Hydrogen in a spherical cavity with a screening cloud: Temple and Lehmann bounds

In atomic units, H = −½∇² − 1/r + 0.1875 − (1/1024)r² acts in the 3D continuum region r < 8, with ψ = 0 at r = 8. The terms after the first two are the potential of a uniform cloud of charge −1 that fills the ball. Enclose E, the lowest level with ℓ = 1. Levels are counted within that sector.

Bounds, including intermediate ones, are rounded outwards (lower ones down, upper ones up). Gaps and percentages come from the printed numbers.

If E < ρ ≤ E₂, the second level, then (H − E)(H − ρ) ≥ 0. That gives Temple's E ≥ ⟨H⟩ − variance/(ρ − ⟨H⟩) whenever ⟨H⟩ < ρ. The terms 0.1875 − (1/1024)r² are at least 0.125. Removing the wall at r = 8 lowers every level, to the Coulomb level n = 1 + 2 = 3, so E₂ ≥ −1²/(2·3²) + 0.125 ≥ 0.06944. A share 0.52 of the kinetic energy holds −1/r above its level n = 2, −0.125/0.52. The other 0.48 sees the empty cavity, whose second level exceeds 0.4662, so E₂ ≥ 0.48·0.4662 − 0.125/0.52 + 0.125 ≥ 0.1083. The tangent 1/r ≤ 1/r² + 1/4 turns the empty cavity's Bessel order 3/2 into 1/2. That function's second positive zero exceeds 6.283, so E₂ ≥ 6.283²/128 − 1/4 + 0.125 ≥ 0.1834. Rounding down, take ρ = 0.18.

Put r = 8x and write the radial function as r f(x). On 0 < x < 1,
  Hf = [−x f″ − 4f′ − (16 − 24x + 8x³)f]/(128x).
The measure is x⁴ dx, and f needs f(1) = 0. The first three basis functions are
  f₁ = 1 − x,  Hf₁ = −(3/32)/x + 5/16 − (3/16)x − (1/16)x² + (1/16)x³
  f₂ = x − x²,  Hf₂ = −(1/32)/x − 3/64 + (5/16)x − (3/16)x² − (1/16)x³ + (1/16)x⁴
  f₃ = x² − x³,  Hf₃ = −5/64 + (1/64)x + (5/16)x² − (3/16)x³ − (1/16)x⁴ + (1/16)x⁵
i, j | ⟨fᵢ, fⱼ⟩ | ⟨fᵢ, Hfⱼ⟩ | ⟨Hfᵢ, Hfⱼ⟩
1, 1 | 1/105 | 41/40320 | 443/1774080
1, 2 | 1/168 | 1/1260 | 1901/7096320
2, 2 | 1/252 | 307/443520 | 58313/184504320
1, 3 | 1/252 | 137/221760 | 32917/123002880
2, 3 | 1/360 | 1031/1774080 | 124703/369008640
3, 3 | 1/495 | 5959/11531520 | 70277/184504320

Alone, f₁ has ⟨H⟩ = 41/384 ≈ 0.1068 and variance 0.01482. Subtracting 0.01482/0.0732 ≈ 0.202 gives E ≥ −0.096.
The 2×2 secular equation 42240ε² − 21088ε + 1323 = 0 has roots 0.073583 and 0.42567 (rounded up), so E ≤ 0.073583. Lehmann's vector, which maximizes the Temple bound, is near
  f = 3f₁ − 2f₂ = 3 − 5x + 2x²,
  Hf = −(7/32)/x + 33/32 − (19/16)x + (3/16)x² + (5/16)x³ − (1/8)x⁴,
with ⟨H⟩ = 1063/13376 ≈ 0.07947 and variance 0.0035305. Subtracting 0.0035305/0.10053 ≈ 0.03512 gives E ≥ 0.0443.
The 3×3 secular equation ε³ − 1.40161ε² + 0.417743ε − 0.0221111 ≈ 0 has roots 0.067467, 0.32466 and 1.0095 (rounded up), so E ≤ 0.067467. Lehmann's vector is near
  f = 6f₁ − 9f₂ + 4f₃ = 6 − 15x + 13x² − 4x³,
  Hf = −(9/32)/x + 127/64 − (31/8)x + (41/16)x² + (3/16)x³ − (13/16)x⁴ + (1/4)x⁵,
with ⟨H⟩ = 17525/255008 ≈ 0.0687 and variance 0.001292. Subtracting 0.001292/0.1113 ≈ 0.0116 gives E ≥ 0.0571.

More polynomials close the gap, which is given relative to Δ = E₂ − E ≈ 0.256:
functions | Ritz upper | Temple with Ritz's vector | Lehmann lower | gap/Δ | seconds
1 | 0.11 | −0.10 | −0.10 | 0.82 | 0.002
2 | 0.074 | 0.019 | 0.045 | 0.11 | 0.002
3 | 0.0675 | 0.0513 | 0.0578 | 0.038 | 0.003
4 | 0.0667 | 0.0646 | 0.0653 | 0.0055 | 0.004
6 | 0.0665643 | 0.0665587 | 0.0665613 | 1.2e-5 | 0.007
8 | 0.06656419854 | 0.06656419714 | 0.06656419793 | 2.4e-9 | 0.02

The lower bound that each floor gives, with three functions (the last is min Hψ/ψ for a polynomial with one node):
floor | ρ | Lehmann
free atom | 0.06944 | −0.59841
shared kinetic energy | 0.1083 | 0.03993
inverse-square tangent | 0.1834 | 0.05819
local energy | 0.322 | 0.06536
At ρ = 0.18, raising the lower bound from 0.0578 to 0.06656419793 closes 90% of the 3-function gap.

Local-energy bounds on the same level with ∂ψ/∂r = −σψ at r = 8:
σ | lower | upper
0 | 0.00591 | 0.00592
0.1 | 0.01920 | 0.01921
1 | 0.05308 | 0.05309
∞ (ψ = 0) | 0.06656 | 0.06657